Gap at charge neutrality of a Dirac cone in a rectangular superlattice with plane group p2mm

In the infinite plane, H = σ·p + U + mσz with p = −i∇ and

U = −0.6 C₁ − 0.8 C₂
m = 0.1
C₁ = cos y
C₂ = cos x cos y

The coordinates are the phases of the reciprocal basis vectors b₁ and b₂, the second anticlockwise of the first, and energies are in units of ħ|b₁| times the cone's velocity. Reciprocal vectors G = (h, j) have integer entries, and |G|² = h² + 2j². Number the bands in order as …, −1, 1, …, continuing from the bare cones. Bound Δ = min E₁(k) − max E₋₁(k).

Bounds, including those on ‖W‖ and |k| below, are rounded outwards (lower ones down, upper ones up). Percentages and bounds on Δ come from the printed numbers.

Term-by-term estimates bound the two entries of W = U + mσz: −1.3 ≤ 0.1 − 0.6 C₁ − 0.8 C₂ ≤ 1.5 and −1.5 ≤ −0.1 − 0.6 C₁ − 0.8 C₂ ≤ 1.3. So ‖W‖ ≤ 1.5.

H has no lowest level, so a truncated matrix A gives no bound by itself. In the window |E| < 0.7, and for |k| ≤ 0.867, an omitted wave keeps a margin d = |G| − 0.867 − 1.5 − 0.7. If every d is positive, the omitted block of H − E has an inverse between ±1/d, even while W is being switched on. So by the Schur complement, with N states kept, bands −1 and 1 lie between levels N/2 and N/2 + 1 of A − R and the same levels of A + R, where R = Σ W|p⟩⟨p|W/d over the omitted states. A bound counts only if it falls inside the window. Where a coarse search puts the edges:

states | least d | E₋₁ at Γ, in A | certified | E₁ at Γ, in A | certified
22 | (√6 − 0.867) − 2.2 ≈ −0.62 | −0.0721 | no bound | 0.0721 | no bound
46 | (√11 − 0.867) − 2.2 ≈ 0.25 | −0.0680 | [−0.078, −0.057] | 0.0680 | [0.057, 0.078]
94 | (√22 − 0.867) − 2.2 ≈ 1.62 | −0.06758 | [−0.06777, −0.06738] | 0.06758 | [0.06738, 0.06777]
170 | (√38 − 0.867) − 2.2 ≈ 3.10 | −0.06756 | [−0.06756, −0.06755] | 0.06756 | [0.06755, 0.06756]

In A, E₋₁ is too low with 22, 46 or 94 states, and E₁ is too high with 22, 46 or 94 states. The lattice's symmetries, with the spin turned to match and time reversed for each reflection, leave 1/4 of the zone, a quadrilateral with corners Γ = (0, 0), X = (1/2, 0), Y = (0, 1/2) and S = (1/2, 1/2).

k | bare cones | E₋₁ | E₁
Γ | 0, 0 | [−0.068, −0.067] | [0.067, 0.068]
X | −0.50, 0.50 | [−0.352, −0.351] | [0.351, 0.352]
Y | −0.71, 0.71 | [−0.605, −0.604] | [0.604, 0.605]
S | −0.87, 0.87 | [−0.591, −0.590] | [0.590, 0.591]

A is affine in k. On a triangle, the top Ritz value of A + R in the centre's states up to band −1 is convex, and so greatest at a corner. Six triangles give E₋₁ ≤ −0.017:

corners | top Ritz value there
Γ, (0, 1/4), (1/4, 1/4) | −0.017, −0.327, −0.360
Γ, (1/4, 0), (1/4, 1/4) | −0.021, −0.145, −0.349
(0, 1/4), Y, (1/4, 1/4) | −0.336, −0.596, −0.348
(1/4, 0), X, (1/4, 1/4) | −0.174, −0.323, −0.301
(1/4, 1/4), Y, S | −0.369, −0.570, −0.553
(1/4, 1/4), X, S | −0.360, −0.246, −0.557

For E₁, add to A − R a large multiple of the projector on the centre's states up to band −1. By its rank, the least eigenvalue is still at most the level that bounds E₁. That is concave, and so least at a corner. Six triangles give E₁ ≥ 0.017:

corners | least eigenvalue there
Γ, (0, 1/4), (1/4, 1/4) | 0.017, 0.327, 0.360
Γ, (1/4, 0), (1/4, 1/4) | 0.021, 0.145, 0.349
(0, 1/4), Y, (1/4, 1/4) | 0.336, 0.596, 0.348
(1/4, 0), X, (1/4, 1/4) | 0.174, 0.323, 0.301
(1/4, 1/4), Y, S | 0.369, 0.570, 0.552
(1/4, 1/4), X, S | 0.360, 0.245, 0.557

Conversely, E₋₁ ≥ −0.0675572 at Γ and E₁ ≤ 0.0675572 there too, so Δ ≤ 0.1351144. The slack is the distance to that, as a share of its size. Now bisect the worst cell repeatedly, each half keeping its parent's bound if that is better.

triangles | max E₋₁ ≤ | min E₁ ≥ | Δ ≥ | slack | time
6 + 6 | −0.017 | 0.017 | 0.034 | 75% | 0.6 s
24 + 24 | −0.0667 | 0.0667 | 0.1334 | 1.3% | 2.4 s
100 + 100 | −0.0675562 | 0.0675562 | 0.1351124 | 0.0015% | 11 s

So 0.1351124 ≤ Δ ≤ 0.1351144. Discarding the cells whose bounds rule them out puts the maximum within 0.0017 of Γ and the minimum within 0.0017 of Γ, up to symmetry.